Entropy of the four-colouring problem on the martini lattice

The infinite martini lattice has sites A, B, C and D in each cell (x,y). The bonds are A–B, A–C, A–D(0,−1), B–C, B–D(−1,0), C–D and their translates, where a bare letter means cell 0. Each site has one of the colours a, b, c, d, and δᵢⱼ is 1 for equal colours and 0 otherwise. The Boltzmann weight has a factor (1 − δᵢⱼ) for each bond. Z sums these weights on a box of N sites with free boundaries. Bound p = lim (ln Z)/N, the entropy per site.

Bounds are rounded outwards (lower ones down, upper ones up). Gaps and percentages come from the printed numbers.

Label sublattices by x − y mod 3, and give the states a, b, c, d independent probabilities (1/2, 1/2, 0, 0) on A₀, B₂ and C₁; (0, 0, 1, 0) on A₁, B₀ and C₂; (0, 0, 0, 1) on A₂, B₁ and C₀; (1/3, 1/3, 1/3, 0) on D₀; (0, 0, 1/2, 1/2) on D₁; (1/3, 1/3, 0, 1/3) on D₂, which breaks no exclusion. No state has an entropy above p, so p ≥ 0.4141.

Order the sites by y, then x, then letter, and write the weight as a product of one factor W per site, which depends on that site and on a few earlier ones, its shield. Summing over the last site turns its W into a number R(shield), and so on backwards, so each site multiplies Z by between min R and max R. Moving a positive factor from some sites in one W to their translates in another leaves p unchanged, and can make R more even. Each site is numbered 0, and its shield 1, 2, … is the first k of its list, but always includes those before the semicolon, with which it interacts.
A: D(0,−1); D(−1,0), D(1,−1), D(2,−1), D(3,−1), D(−2,0), D(4,−1)
B: A, D(−1,0); D(1,−1), D(2,−1), D(3,−1), D(−2,0), D(4,−1)
C: B, A; D(1,−1), D(−1,0), D(2,−1), D(3,−1), D(−2,0)
D: C; D(1,−1), D(−1,0), D(2,−1), D(3,−1), D(−2,0), D(4,−1)
Shield states are listed up to permuting the colours. States that break an exclusion within the shield cannot occur, and are left out.

With nothing moved, only the sites that interact with site 0 matter.
A: W = (1 − δ₀₁), and R = 3 always.
B: W = (1 − δ₀₁)(1 − δ₀₂), so R(aa) = 3, R(ab) = 2.
C: With the exclusion already obeyed on 1–2, W = (1 − δ₀₁)(1 − δ₀₂), and R = 2 always.
D: W = (1 − δ₀₁), and R = 3 always.
Hence 3 × 2 × 2 × 3 ≤ e^(4p) ≤ 3 × 3 × 2 × 3, and 0.895 ≤ p ≤ 0.998.

At k = 2, move factors from 1,2 of A to 2,0 of D and 1,2 of B to 0,2 of A.
A: W = (1 − δ₀₁) · (7/6)^δ₁₂ · (3/2)^δ₀₂, and R = 3×7/6 = 7/2 always.
B: W = (1 − δ₀₁)(1 − δ₀₂) · (2/3)^δ₁₂, and R = 3×2/3 = 2 always.
C: With the exclusion already obeyed on 1–2, W = (1 − δ₀₁)(1 − δ₀₂), and R = 2 always.
D: W = (1 − δ₀₁) · (6/7)^δ₀₂, so R(aa) = 3, R(ab) = 6/7 + 2 = 20/7.
Hence 7/2 × 2 × 2 × 20/7 ≤ e^(4p) ≤ 7/2 × 2 × 2 × 3, and 0.922 ≤ p ≤ 0.935.

At k = 3, move factors from 1,2 of A to 2,0 of D; 1,2 of B to 0,2 of A; 1,3 of B to 0,3 of A; 2,3 of C to 0,3 of A; 1,3 of C to 0,3 of B and 1,2 of D to 0,3 of C.
A: W = (1 − δ₀₁) · (36/31)^δ₁₂ · (55/37)^δ₀₂ · (83/82)^δ₀₃ · (41/42)^δ₀₃, so R(aaa) = 3×1.1613 = 3.4839, R(aab) = 1.147465 + 2×1.161290 ≈ 3.4700, R(aba) = 1.4865 + 2 = 3.4865, R(abb) = 1.4688 + 2 = 3.4688, R(abc) = 1.4865 + 0.9881 + 1 = 3.4746.
B: W = (1 − δ₀₁)(1 − δ₀₂) · (37/55)^δ₁₂ · (82/83)^δ₁₃ · (41/42)^δ₀₃, so R(aaa) = 3×0.66462 ≈ 1.9939, R(aab) = 0.65671 + 2×0.67273 ≈ 2.0022, R(aba) = 2×0.98795 = 1.9759, R(abb) = 2 = 2.0000, R(abc) = 0.9762 + 1 = 1.9762.
C: With the exclusion already obeyed on 1–2, W = (1 − δ₀₁)(1 − δ₀₂) · (42/41)^(δ₁₃ + δ₂₃) · (43/41)^δ₀₃, and R = 2×42/41 = 84/41 always.
D: W = (1 − δ₀₁) · (31/36)^δ₀₂ · (41/43)^δ₁₂, so R(aaa) = R(aab) = 3×41/43 = 123/43, R(aba) = R(abb) = R(abc) = 31/36 + 2 = 103/36.
Hence, rounding outwards, 3.4687 × 1.9759 × 84/41 × 123/43 ≤ e^(4p) ≤ 3.4865 × 2.0022 × 84/41 × 103/36, and 0.9232 ≤ p ≤ 0.9279.

Next, arbitrary moved factors are optimized for each side separately, the lower one by a local search. The upper bound is then the Markov entropy decomposition, which replaces the entropy per site by that of a site given its shield. Gaps are relative to Δ ≈ 0.925, the midpoint of the best bounds.
k | shield states | p ≥ | p ≤ | gap/Δ | time
1 | 5 | 0.895 | 0.998 | 11% | 0.07 s
2 | 7 | 0.922 | 0.935 | 1.4% | 0.06 s
3 | 18 | 0.9248 | 0.9263 | 0.16% | 0.06 s
4 | 52 | 0.92495 | 0.92540 | 0.049% | 0.08 s
5 | 179 | 0.925249 | 0.925305 | 0.0061% | 0.1 s
6 | 661 | 0.925281 | 0.925299 | 0.0019% | 0.3 s
7 | 2,537 | 0.9252864 | 0.9252884 | 0.00022% | 5 s

The Bethe approximation, 0.9548, lies 3.2% of Δ above the best upper bound. At k = 5, the upper bound is 0.998 with nothing moved, no better with one-site factors, 0.925847 with pairs, 0.925313 with triples and 0.925305 with four-site factors, as with all factors.